Lattice gas on the Shastry–Sutherland lattice, with a hard core, V₅, V₆ and V₇

The infinite Shastry–Sutherland lattice has sites (1,−2), (−2,−1), (2,1), (−1,2), repeated with periods (6,0) and (0,6), with metric R² = x² + y². Each site has an occupation n = 0 or 1, and H = Σ V nᵢnⱼ, counting each pair once, with couplings labelled by symmetry class. No two particles may form a pair of class 1, 2, 3 or 4.

class | R² | example | pairs per site
1 | 8 | (4,−1) to (2,1) | 1/2
2 | 10 | (2,1) to (−1,2) | 2
3 | 20 | (−2,−1) to (2,1) | 1
4 | 32 | (1,−2) to (5,2) | 1/2
5 | 34 | (1,−2) to (−4,1) | 2
6 | 36 | (−4,1) to (2,1) | 2
7 | 58 | (−5,−2) to (2,1) | 2

Bound the least energy per site E₀ at each density θ from 0 to close packing, for (V₅, V₆, V₇) = (−8, 5, −6), (12, −3, −7), (8, 9, 2), (3, 3, 2), (8, 3, −6), (5, 2, −2) and (−20, 10, 7).

With spatial averages θ = ⟨n⟩ and P = ⟨nᵢnⱼ⟩, the energy per site is E = 2V₅P₅ + 2V₆P₆ + 2V₇P₇. An inequality that holds in every state of a small cluster can be averaged over all the cluster's symmetry images. That makes it a linear constraint on these moments in any configuration, periodic or not. Below, a, b, c, … are the values on a cluster's sites, in order, and brackets give the classes of their pairs. Coexisting domains of two structures attain the chord between their points (θ, E). Kanamori's method proves a chord to be E₀ by writing E minus the chord as a sum of nonnegative terms.

For (−8, 5, −6), E = −16P₅ + 10P₆ − 12P₇. A search of periodic cells suggests these structures, with moments (θ, P₅, P₆, P₇):
I: the empty lattice; (0, 0, 0, 0); E = 0
II: particles only where 4x + 3y ≡ 1, 17, 20, 28 mod 30 (20-site cell); (1/5, 1/10, 0, 1/10); E = −14/5
III: particles only where y ≡ 1, 8 mod 12 (8-site cell); (1/4, 1/8, 1/8, 1/8); E = −9/4

On the triangle a (4,−1), b (−1,2), c (1,4) [bc excluded; ab, ac in class 5], the integer N = b+c−a has ⟨N⟩ = θ and ⟨N²⟩ = 3θ − 4P₅, so N(N−1) ≥ 0 gives L₁ = θ − 2P₅ ≥ 0.
On the triangle a (1,−2), b (5,2), c (−2,5) [ab excluded; ac, bc in 7], (a+b−c)(a+b−c−1) ≥ 0 gives L₂ = θ − 2P₇ ≥ 0.
Chord I–II is exact, as E + 14θ = 8L₁ + 6L₂ + 10P₆ ≥ 0.
On a (1,−2), b (2,1), c (−1,2), d (5,2), e (1,4) [ab, ac, ad, bc, bd, be, ce, de excluded; ae, cd in 6], N = a+b+c+d+e has ⟨N⟩ = 5θ and ⟨N²⟩ = 5θ + 4P₆, so (N−1)(N−2) ≥ 0 gives L₃ = 1 − 5θ + 2P₆ ≥ 0.
Chord II–III is exact, as E − (11θ − 5) = 8L₁ + 6L₂ + 5L₃ ≥ 0.
On the square a (1,−2), b (−2,−1), c (2,1), d (−1,2) [all pairs excluded], only one particle fits, so L₄ = 1 − 4θ ≥ 0.
Also 1/4 − θ = (1/4)L₄, so III is close-packed.

So at chemical potential μ the ground state has θ = 1/5 for −14 < μ < 11. A linear program at fixed θ also bounds E₀, starting from the range that the one-site moment leaves each term alone (Fréchet's inequalities). The table gives its bound at the θ of II and III as larger clusters are admitted, and the worst gap there, relative to |E| = 14/5 of II.

θ | 1/5 | 1/4 | gap
each term alone (Fréchet) | −28/5 | −7 | 170%
plus L on ≤ 3 sites | −14/5 | −7/2 | 45%
plus L on ≤ 4 sites | −14/5 | −7/2 | 45%
plus L on ≤ 5 sites | −14/5 | −9/4 | 0

For (12, −3, −7), E = 24P₅ − 6P₆ − 14P₇. The candidates are:
I: θ = 0, E = 0
IV: particles only where y ≡ 1, 8 mod 15 (20-site cell); (1/5, 0, 1/10, 1/10); E = −2
V: particles only where x + y ≡ 1 mod 3 (4-site cell); (1/4, 0, 1/4, 0); E = −3/2

On (1,−2), (2,1), (8,1) [ab excluded; bc in 6; ac in 7], (a+b−c)(a+b−c−1) ≥ 0 gives L₅ = θ − P₆ − P₇ ≥ 0.
Chord I–IV is exact, as E + 10θ = 4L₂ + 6L₅ + 24P₅ ≥ 0.
On a (1,−2), b (4,−1), c (2,1), d (−1,2), e (5,2), f (1,4) [ab, ac, ad, ae, bc, be, cd, ce, cf, df, ef excluded; bd, bf in 5; af, de in 6], N = a+b+c+d+e+f has ⟨N⟩ = 6θ and ⟨N²⟩ = 6θ + 4P₅ + 4P₆, so (N−1)(N−2) ≥ 0 gives L₆ = 1 − 6θ + 2P₅ + 2P₆ ≥ 0.
Chord IV–V is exact, as E − (10θ − 4) = 14L₅ + 4L₆ + 16P₅ ≥ 0.
So θ = 1/5 for −10 < μ < 10. At θ = 1/5 the linear program's bound, with Fréchet's inequalities always kept, drops from −2 to −13/5 without L₅. No other single L matters there.

For (8, 9, 2), E = 16P₅ + 18P₆ + 4P₇. The candidates are:
I: θ = 0, E = 0
VI: particles only where x + y ≡ 1 mod 12 (8-site cell); (1/8, 0, 0, 0); E = 0
VII: particles only where 4x + y ≡ 0, 10 mod 15 (20-site cell); (3/20, 0, 0, 1/20); E = 1/5
II: θ = 1/5, E = 2
V: θ = 1/4, E = 9/2

Chord I–VI is exact, as E = 16P₅ + 18P₆ + 4P₇ ≥ 0.
On a (1,−2), b (−2,−1), c (−4,1), d (2,1), e (−1,2), f (5,2), g (1,4), k (−2,5), l (4,5), m (2,7), add these lines, whose means follow the arrows:
  −2(a + b + d + e + f + g + k + l) → −16θ
  2(ac + bg + el + fm) → 8P₅
  2(ag + bk + ef + kl) + cd + dm → 10P₆
  2(ak + al + bf + fk) → 8P₇
  2bl − 2cm → 0, in a further class 9, with R² = 72
Over 43 allowed states the least sum is −2, so L₇ = 1 − 8θ + 4P₅ + 5P₆ + 4P₇ ≥ 0.
Chord VI–VII is exact, as E − (8θ − 1) = L₇ + 12P₅ + 13P₆ ≥ 0.
On a (1,−2), b (−2,−1), c (4,−1), d (2,1), e (−1,2), f (5,2), g (1,4) [ab, ac, ad, ae, af, bd, be, cd, cf, de, df, dg, eg, fg excluded; bg, ce, cg in 5; ag, bc, ef in 6; bf in 7], N = a+b+c+d+e+f+g has ⟨N⟩ = 7θ and ⟨N²⟩ = 7θ + 6P₅ + 6P₆ + 2P₇, so (N−1)(N−2) ≥ 0 gives L₈ = 1 − 7θ + 3P₅ + 3P₆ + P₇ ≥ 0.
On the sites of L₇, add:
  −(c + d + e + g + k + m) → −6θ
  ac + cg + em + fm → 4P₅
  bk + cd + dm + kl → 4P₆
  −(al + bf) → −2P₇
  cm − bl → 0, in class 9
Over 43 allowed states the least sum is −1, so L₉ = 1 − 6θ + 4P₅ + 4P₆ − 2P₇ ≥ 0.
Chord VII–II is exact, as E − (36θ − 26/5) = (24/5)L₈ + (2/5)L₉ + 2P₆ ≥ 0.
On a (1,−2), b (2,1), c (−1,2), d (5,2), e (1,4), f (−2,5) [ab, ac, ad, bc, bd, be, bf, ce, cf, de, ef excluded; ae, cd in 6; af, df in 7], N = a+b+c+d+e+f has ⟨N⟩ = 6θ and ⟨N²⟩ = 6θ + 4P₆ + 4P₇, so (N−1)(N−2) ≥ 0 gives L₁₀ = 1 − 6θ + 2P₆ + 2P₇ ≥ 0.
Chord II–V is exact, as E − (50θ − 8) = 5L₆ + 2L₈ + L₁₀ ≥ 0.
So θ = 1/8 for 0 < μ < 8, θ = 3/20 for 8 < μ < 36 and θ = 1/5 for 36 < μ < 50. At θ = 1/4 the linear program's bound drops from 9/2 to 49/12 without L₆ and 17/4 without L₁₀. No other single L matters there.

For (3, 3, 2), E = 6P₅ + 6P₆ + 4P₇. The candidates are:
I: θ = 0, E = 0
VI: θ = 1/8, E = 0
VII: θ = 3/20, E = 1/5
V: θ = 1/4, E = 3/2

Chord I–VI is exact, as E = 6P₅ + 6P₆ + 4P₇ ≥ 0.
Chord VI–VII is exact, as E − (8θ − 1) = L₇ + 2P₅ + P₆ ≥ 0.
On a (2,−5), b (−1,−4), c (1,−2), d (−2,−1), e (4,−1), f (−4,1), g (2,1), k (−1,2), l (5,2), m (1,4), o (−2,5), add:
  −(a + b + e + f + l + m + o) − 2(c + d + g + k) → −15θ
  be + bf + bg + cf + dm + ek + fm → 7P₅
  ag + bk + cm + de + do + fg + kl → 7P₆
  ak + al + co + dl + lo → 5P₇
Over 61 allowed states the least sum is −2, so L₁₁ = 2 − 15θ + 7P₅ + 7P₆ + 5P₇ ≥ 0.
Chord VII–V is exact, as E − (13θ − 7/4) = (1/4)L₈ + (3/4)L₁₁ ≥ 0.
So θ = 1/8 for 0 < μ < 8 and θ = 3/20 for 8 < μ < 13.

For (8, 3, −6), E = 16P₅ + 6P₆ − 12P₇. The candidates are:
I: θ = 0, E = 0
VIII: particles only at (−7,−10), (4,−7), (−5,−2), (2,1), (10,5), (−1,8), (8,13), (1,16), with periods (18,0), (0,30) (60-site cell); (2/15, 0, 0, 1/15); E = −4/5
IV: θ = 1/5, E = −3/5
III: θ = 1/4, E = 5/4

Chord I–VIII is exact, as E + 6θ = 6L₂ + 16P₅ + 6P₆ ≥ 0.
On a (−1,−4), b (5,−4), c (1,−2), d (7,−2), e (−2,−1), f (4,−1), g (−4,1), k (2,1), l (−1,2), m (5,2), o (1,4), p (7,4), r (−2,5), s (4,5), t (2,7), add:
  e + s − (a + c + g + m + p + t) − 2(k + l + o) → −10θ
  af + ag + ak + cg + eo + fl + fo + fp + go + kp + ls + lt + mt + pt → 14P₅
  2(bm + cd) + al + co + er + gk + kt + lm + op + rs − (ef + fs) → 10P₆
  −(cr + mr) − 2(be + cs + ds + em) → −10P₇
  ao + lp − (fg + ft) → 0, in a further class 8, with R² = 68
  2gt − 2es → 0, in class 9
  am + cp − 2fr → 0, in a further class 9′, with R² = 72
Over 332 allowed states the least sum is −2, so L₁₂ = 1 − 5θ + 7P₅ + 5P₆ − 5P₇ ≥ 0.
Chord VIII–IV is exact, as E − (3θ − 6/5) = 3L₂ + (6/5)L₁₂ + (38/5)P₅ ≥ 0.
Chord IV–III is exact, as E − (37θ − 8) = L₂ + 10L₅ + 8L₆ ≥ 0.
So θ = 2/15 for −6 < μ < 3 and θ = 1/5 for 3 < μ < 37. At θ = 1/4 the linear program's bound drops from 5/4 to 0 without L₅ and 7/12 without L₆. No other single L matters there.

For (5, 2, −2), E = 10P₅ + 4P₆ − 4P₇. The candidates are:
I: θ = 0, E = 0
VIII: θ = 2/15, E = −4/15
IV: θ = 1/5, E = 0
V: θ = 1/4, E = 1

Chord I–VIII is exact, as E + 2θ = 2L₂ + 10P₅ + 4P₆ ≥ 0.
Chord VIII–IV is exact, as E − (4θ − 4/5) = (4/5)L₁₂ + (22/5)P₅ ≥ 0.
Chord IV–V is exact, as E − (20θ − 4) = 4L₅ + 4L₆ + 2P₅ ≥ 0.
So θ = 2/15 for −2 < μ < 4 and θ = 1/5 for 4 < μ < 20. At θ = 1/4 the linear program's bound drops from 1 to 1/2 without L₅ and 5/6 without L₆. No other single L matters there.

For (−20, 10, 7), E = −40P₅ + 20P₆ + 14P₇. The candidates are:
I: θ = 0, E = 0
IX: particles only at (4,−7), (−1,−4), (7,−2), (2,1), (−7,8), (−2,11), (8,13), (−5,16), with periods (18,0), (0,30) (60-site cell); (2/15, 1/15, 0, 0); E = −8/3
X: particles only where 4x + y ≡ 2, 4, 21 mod 36 (24-site cell); (1/6, 1/12, 0, 1/24); E = −11/4
II: θ = 1/5, E = −13/5
III: θ = 1/4, E = −3/4

Chord I–IX is exact, as E + 20θ = 20L₁ + 20P₆ + 14P₇ ≥ 0.
On a (1,−8), b (2,−5), c (8,−5), d (5,−4), e (−5,−2), f (1,−2), g (7,−2), k (−2,−1), l (4,−1), m (2,1), o (8,1), p (−1,2), r (5,2), s (11,2), t (1,4), u (−2,5), v (4,5), w (5,8), add:
  2(d + g + p + t) − 2(a + c + e + l + m + s + u + w) − 4(b + k + o + v) − 6(f + r) → −36θ
  −4(bg + do + kt + pv) − 8(dm + gm + lp + lt) → −48P₅
  8(bm + kl + lv + mo) + 2(af + bc + co + ef + ku + rs + rw + uv) − (dr + fg + ft + pr) → 44P₆
  2(ac + ak + al + be + bp + br + cf + cr + cs + dk + em + eu + fo + fu + fv + gv + kr + ls + mw + ot + ow + ru + sv + uw) → 48P₇
  2(ae + bo + kv + sw) − 4(dp + gt) → 0, in class 9
  2(ag + ds + et + pw) − 4(cm + lu) → 0, in class 9′
Over 1,034 allowed states the least sum is −8, so L₁₃ = 2 − 9θ − 12P₅ + 11P₆ + 12P₇ ≥ 0.
Chord IX–X is exact, as E − (−(5/2)θ − 7/3) = 13L₁ + (7/6)L₁₃ + (43/6)P₆ ≥ 0.
On the sites of L₇, add:
  2(c + m) − 2(a + b + d + e + f + g + k + l) → −12θ
  2(bg + el) − 2(ac + cg + em + fm) → −4P₅
  4(ag + ef) + 2(bk + kl) − (cd + dm) → 10P₆
  2(ak + al + bf + fk) → 8P₇
  2bl − 2cm → 0, in class 9
Over 43 allowed states the least sum is −2, so L₁₄ = 1 − 6θ − 2P₅ + 5P₆ + 4P₇ ≥ 0.
Chord X–II is exact, as E − ((9/2)θ − 7/2) = (33/2)L₁ + (7/2)L₁₄ + (5/2)P₆ ≥ 0.
Chord II–III is exact, as E − (37θ − 10) = 20L₁ + 3L₂ + 10L₁₀ ≥ 0.
So θ = 2/15 for −20 < μ < −5/2, θ = 1/6 for −5/2 < μ < 9/2 and θ = 1/5 for 9/2 < μ < 37. At θ = 1/6 the linear program's bound drops from −11/4 to −101/22 without L₁. No other single L matters there.

The searches whose results were kept took 0.9 s.